Local energies of the transverse-field Ising ladder

Each cell n ∈ ℤ has two spins ½, with Pauli matrices (Xₙ, Yₙ, Zₙ) and (X′ₙ, Y′ₙ, Z′ₙ), and

H = Σₙ [−ZₙZₙ₊₁ − Z′ₙZ′ₙ₊₁ − 2 ZₙZ′ₙ − 1.5 (Xₙ + X′ₙ)].

Bound the ground-state energy per cell, e, by Barta's inequality with Jastrow functions.

Bounds are rounded outwards (lower ones down, upper ones and ⟨H⟩ up), but a fraction's decimal after ≈ is rounded to the nearest. Gaps come from the printed bounds.

No off-diagonal element in the z basis is positive. The ground state is then nonnegative, so for any ψ > 0, e is an average of the local energy Hψ/ψ per cell over configurations, and at least its minimum. A pattern lists the sites in the order 1, 1′, 2, … and repeats.

For ψ = 1 the local energy is −7 on ↑↑, −3 on ↑↓, 1 on ↑↓↓↑ and −13/3 on ↑↑↑↑↑↓, and a search of all patterns finds nothing lower than −7.

For ψ = Πₙ u^((1/2) (ZₙZ′ₙ + Z′ₙZₙ₊₁)), lowering Zₙ multiplies ψ by u^(−Z′ₙ₋₁ − Z′ₙ); lowering Z′ₙ, by u^(−Zₙ − Zₙ₊₁) (with the values before the move).

pattern | local energy | at u = 4/3
↑↑ | −4 − 3u⁻² | −5.6875
↑↓ | −3u² | −5.3333
↑↑↑↓ | −1.5 − 0.75(u⁻² + u²) | −3.2552
↑↑↓↓ | −3 | −3.0000
↑↑↑↑↑↓ | −7/3 − 1.5u⁻² − 0.5u² | −4.0660

Each piece of the local energy depends on at most three consecutive spins, so a configuration is a path through overlapping words, and the lowest is a cycle. The table shows a few, including the lowest from a search of them all, the pattern ↑↑, so e ≥ −5.6875.

For ψ = Πₙ u^((1/2) ZₙZ′ₙ) v^((1/2) (ZₙZₙ₊₁ + Z′ₙZ′ₙ₊₁)) w^((1/2) Z′ₙZₙ₊₁), lowering Zₙ multiplies ψ by u^(−Z′ₙ) v^(−Zₙ₋₁ − Zₙ₊₁) w^(−Z′ₙ₋₁); lowering Z′ₙ, by u^(−Zₙ) v^(−Z′ₙ₋₁ − Z′ₙ₊₁) w^(−Zₙ₊₁).

pattern | local energy | at u = 5/3, v = 4/3, w = 4/3
↑↑ | −4 − 3u⁻¹v⁻²w⁻¹ | −4.7594
↑↓ | −3uv⁻²w | −3.7500
↑↑↑↓ | −0.75(u⁻¹v⁻²w + u⁻¹v²w⁻¹ + uv⁻²w⁻¹ + uv²w) | −4.4278
↑↑↓↓ | −3u⁻¹v²w | −4.2667
↑↑↓↑↑↓ | 4/3 − u⁻¹w − uw⁻¹ − uv²w | −4.6673
↑↑↓↑↓↓↑↓ | −1.5(u⁻¹w + uw) | −4.5333

With words of five spins, the search finds no cycle below the pattern ↑↑, so e ≥ −1523/320 ≈ −4.7594.

A matrix-product state of bond dimension 16 gives e ≤ −4.5765. Each row below optimizes one factor for every product of z components of its type and of even degree. Distances count places in the order above. The factors printed above were simplified, so a row of the same type can do better. A gap is the distance to −4.5765 as a fraction of |e| ≈ 4.5765.

products | factors | e ≥ | gap | some lowest patterns | ⟨H⟩ in ψ | time
pairs, distance ≤ 1 | 2 | −5.606 | 22% | ↑↑, ↓↑, ↓↓ | −3.513 | 0.01 s
pairs, distance ≤ 2 | 4 | −4.740 | 3.6% | ↑↑, ↓↓, ↑↑↓↓ | −4.209 | 0.01 s
pairs, distance ≤ 3 | 6 | −4.681 | 2.3% | ↑↑, ↓↑, ↓↓ | −4.324 | 0.02 s
pairs, distance ≤ 4 | 8 | −4.659 | 1.8% | ↑↑, ↓↓, ↑↑↓↓↓↓ | −4.302 | 0.02 s
pairs, distance ≤ 5 | 10 | −4.650 | 1.6% | ↑↑, ↓↓, ↑↑↑↑↑↓ | −4.378 | 0.06 s
pairs, distance ≤ 6 | 12 | −4.643 | 1.5% | ↑↑, ↓↓, ↑↑↓↓↓↓ | not computed | 0.2 s
degree ≤ 4, distance ≤ 3 | 8 | −4.657 | 1.8% | ↑↑, ↑↓, ↓↑ | −4.360 | 0.03 s
degree ≤ 4, distance ≤ 4 | 16 | −4.608 | 0.69% | ↑↑, ↓↓, ↑↑↓↓ | −4.432 | 0.05 s

So local energies and that state give −4.608 ≤ e ≤ −4.5765. The lower bound comes from the optimized factors of the row “degree ≤ 4, distance ≤ 4”, by a separate certificate that is not printed. For comparison, locally translation-invariant density matrices on seven spins give e ≥ −4.5829 (0.3 s), a gap of 0.0064, which is 4.9 times narrower than the 0.0315 of local energies. Altogether, with those density matrices, −4.5829 ≤ e ≤ −4.5765.